Four particles of charge −1 and one of charge 1 in a parabolic dot, at coupling 0.04

In the 3D continuum and in oscillator units, H = Σ (pᵢ² + rᵢ²)/2 + 0.04Σ qᵢqⱼ/rᵢⱼ, with each pair counted once, q = −1 for four particles and q = 1 for one, and no exchange symmetry imposed. Bound the lowest energy E.

Final and intermediate bounds are rounded outwards (lower ones down, upper ones up). Gaps come from the printed numbers.

1. Hall and Post's identity. Σ pᵢ² = ((Σ pᵢ)² + Σ (pᵢ − pⱼ)²)/5, and the same holds for positions. A pair has r = rᵢⱼ, −i∇ = (pᵢ − pⱼ)/2 and g = (5/2)qᵢqⱼ times the coupling. H is the centre of mass, at 3/2, plus 2/5 of a sum over pairs of h = −∇² + r²/4 + g/r, with g = 0.1 for six −− pairs and −0.1 for four +− pairs. Replacing each h by its lowest level bounds E from below. That is an s level, so only s levels count here. At g = 0 the first two are 3/2 and 7/2. In the first, ⟨1/r⟩ = √(2/π), which is between 0.79788 and 0.79789, ⟨r⟩ is twice that, and 1/r has the variance 1 − 2/π < 0.3634.

2. Shared kinetic energy and Bazley. An attraction can take a share t of the kinetic energy, which makes a hydrogen atom at −g²/(4t) and leaves an oscillator scaled by √(1 − t). By Cauchy–Schwarz, a repulsion lifts the lowest level by at least g/⟨r⟩, up to the next s level (Bazley).
g = 0.1: h ≥ 1.5 + min(0.1/(2·0.79789), 2) ≥ 1.5626652
g = −0.1: h ≥ 1.5·√0.94 − 0.1²/(4·0.06) ≥ 1.4126372
So E ≥ 3/2 + 2.4·1.5626652 + 1.6·1.4126372 = 7.510616.

3. Temple's inequality. In the ground state at g = 0, h has the mean 3/2 + g√(2/π) and the variance g²(1 − 2/π). If the mean is below the second s level, the lowest is at least mean − variance/(second − mean). A repulsion only raises levels, and for an attraction, Weyl's inequality bounds the second s level by the oscillator's second plus the atom's first.
g = 0.1: the second s level is at least 3.5, and the mean is between 1.5797884 and 1.5797885, so h ≥ 1.5797884 − 0.3634·0.1²/(3.5 − 1.5797885) ≥ 1.5778959.
g = −0.1: the second s level is at least 3.5·√0.96 − 0.1²/(4·0.04) ≥ 3.366, and the mean is between 1.4202115 and 1.4202116, so h ≥ 1.4202115 − 0.3634·0.1²/(3.366 − 1.4202116) ≥ 1.4183438.
So E ≥ 3/2 + 2.4·1.5778959 + 1.6·1.4183438 ≥ 7.556300.

4. A squeezed Gaussian. Any state's mean energy bounds E from above. Take the ground state without charges, and multiply the variance of each relative (Jacobi) mode by some u, which makes its energy 0.75(u + 1/u). A pair whose variance is multiplied by s has ⟨1/r⟩ = √(2/π)/√s. A like pair has its group's factor. The variance of a +− pair comes from each particle's offset from its group's centre, with the share (n − 1)/(2n) for a group of n, and the rest from the centres' separation. Take u = 1.016 for the three modes within the negative charges and 0.974 for the motion of one sign against the other. A +− pair's variance is then multiplied by (3/8)·1.016 + (5/8)·0.974 = 0.98975.
The relative oscillators give 0.75·(3·(1.016 + 1/1.016) + 0.974 + 1/0.974) ≤ 6.0010875, and the charges 0.04·√(2/π)·(6/√1.016 − 4/√0.98975) ≤ 0.0616577. So E ≤ 3/2 + 6.0010875 + 0.0616577 ≤ 7.562746.

Result: 7.556300 ≤ E ≤ 7.562746. Relative to the attraction in the free ground state, 4·0.04·√(2/π) ≈ 0.128, the gaps are 40.7% (shared kinetic energy and Bazley) and 5.0% (Temple). So the charges raise the energy from 15/2.

Second case. H = Σ (pᵢ² + rᵢ²)/2 + 0.1Σ qᵢqⱼ/rᵢⱼ, with each pair counted once, q = −1 for four particles and q = 1 for one, and no exchange symmetry imposed.

1. Hall and Post's identity. H is the centre of mass, at 3/2, plus 2/5 of a sum over pairs of h = −∇² + r²/4 + g/r, with g = 0.25 for six −− pairs and −0.25 for four +− pairs.

2. Shared kinetic energy and Bazley.
g = 0.25: h ≥ 1.5 + min(0.25/(2·0.79789), 2) ≥ 1.656663
g = −0.25: h ≥ 1.5·√0.86 − 0.25²/(4·0.14) ≥ 1.279435
So E ≥ 3/2 + 2.4·1.656663 + 1.6·1.279435 ≥ 7.52308.

3. Temple's inequality.
g = 0.25: the second s level is at least 3.5, and the mean is between 1.699471 and 1.699472, so h ≥ 1.699471 − 0.3634·0.25²/(3.5 − 1.699472) ≥ 1.686856.
g = −0.25: the second s level is at least 3.5·√0.91 − 0.25²/(4·0.09) ≥ 3.165, and the mean is between 1.300528 and 1.300529, so h ≥ 1.300528 − 0.3634·0.25²/(3.165 − 1.300529) ≥ 1.288346.
So E ≥ 3/2 + 2.4·1.686856 + 1.6·1.288346 ≥ 7.60980.

4. A squeezed Gaussian. Take u = 1.04 for the three modes within the negative charges and 0.94 for the motion of one sign against the other. A +− pair's variance is then multiplied by (3/8)·1.04 + (5/8)·0.94 = 0.9775.
The relative oscillators give 0.75·(3·(1.04 + 1/1.04) + 0.94 + 1/0.94) ≤ 6.006334, and the charges 0.1·√(2/π)·(6/√1.04 − 4/√0.9775) ≤ 0.146629. So E ≤ 3/2 + 6.006334 + 0.146629 ≤ 7.65297.

Result: 7.60980 ≤ E ≤ 7.65297. Relative to the attraction in the free ground state, 4·0.1·√(2/π) ≈ 0.319, the gaps are 40.7% (shared kinetic energy and Bazley) and 13.5% (Temple). So the charges raise the energy from 15/2.

Third case. H = Σ (pᵢ² + rᵢ²)/2 + 0.2Σ qᵢqⱼ/rᵢⱼ, with each pair counted once, q = −1 for four particles and q = 1 for one, and no exchange symmetry imposed.

1. Hall and Post's identity. H is the centre of mass, at 3/2, plus 2/5 of a sum over pairs of h = −∇² + r²/4 + g/r, with g = 0.5 for six −− pairs and −0.5 for four +− pairs.

2. Shared kinetic energy and Bazley.
g = 0.5: h ≥ 1.5 + min(0.5/(2·0.79789), 2) ≥ 1.81332
g = −0.5: h ≥ 1.5·√0.73 − 0.5²/(4·0.27) ≥ 1.05011
So E ≥ 3/2 + 2.4·1.81332 + 1.6·1.05011 ≥ 7.5321.

3. Temple's inequality.
g = 0.5: the second s level is at least 3.5, and the mean is between 1.89894 and 1.89895, so h ≥ 1.89894 − 0.3634·0.5²/(3.5 − 1.89895) ≥ 1.84219.
g = −0.5: the second s level is at least 3.5·√0.82 − 0.5²/(4·0.18) ≥ 2.822, and the mean is between 1.10105 and 1.10106, so h ≥ 1.10105 − 0.3634·0.5²/(2.822 − 1.10106) ≥ 1.04825, and step 2's value stays.
So E ≥ 3/2 + 2.4·1.84219 + 1.6·1.05011 ≥ 7.6014.

4. A squeezed Gaussian. Take u = 1.07 for the three modes within the negative charges and 0.88 for the motion of one sign against the other. A +− pair's variance is then multiplied by (3/8)·1.07 + (5/8)·0.88 = 0.95125.
The relative oscillators give 0.75·(3·(1.07 + 1/1.07) + 0.88 + 1/0.88) ≤ 6.02258, and the charges 0.2·√(2/π)·(6/√1.07 − 4/√0.95125) ≤ 0.27116. So E ≤ 3/2 + 6.02258 + 0.27116 ≤ 7.7938.

Result: 7.6014 ≤ E ≤ 7.7938. Relative to the attraction in the free ground state, 4·0.2·√(2/π) ≈ 0.638, the gaps are 41.0% (shared kinetic energy and Bazley) and 30.2% (Temple). So the charges raise the energy from 15/2.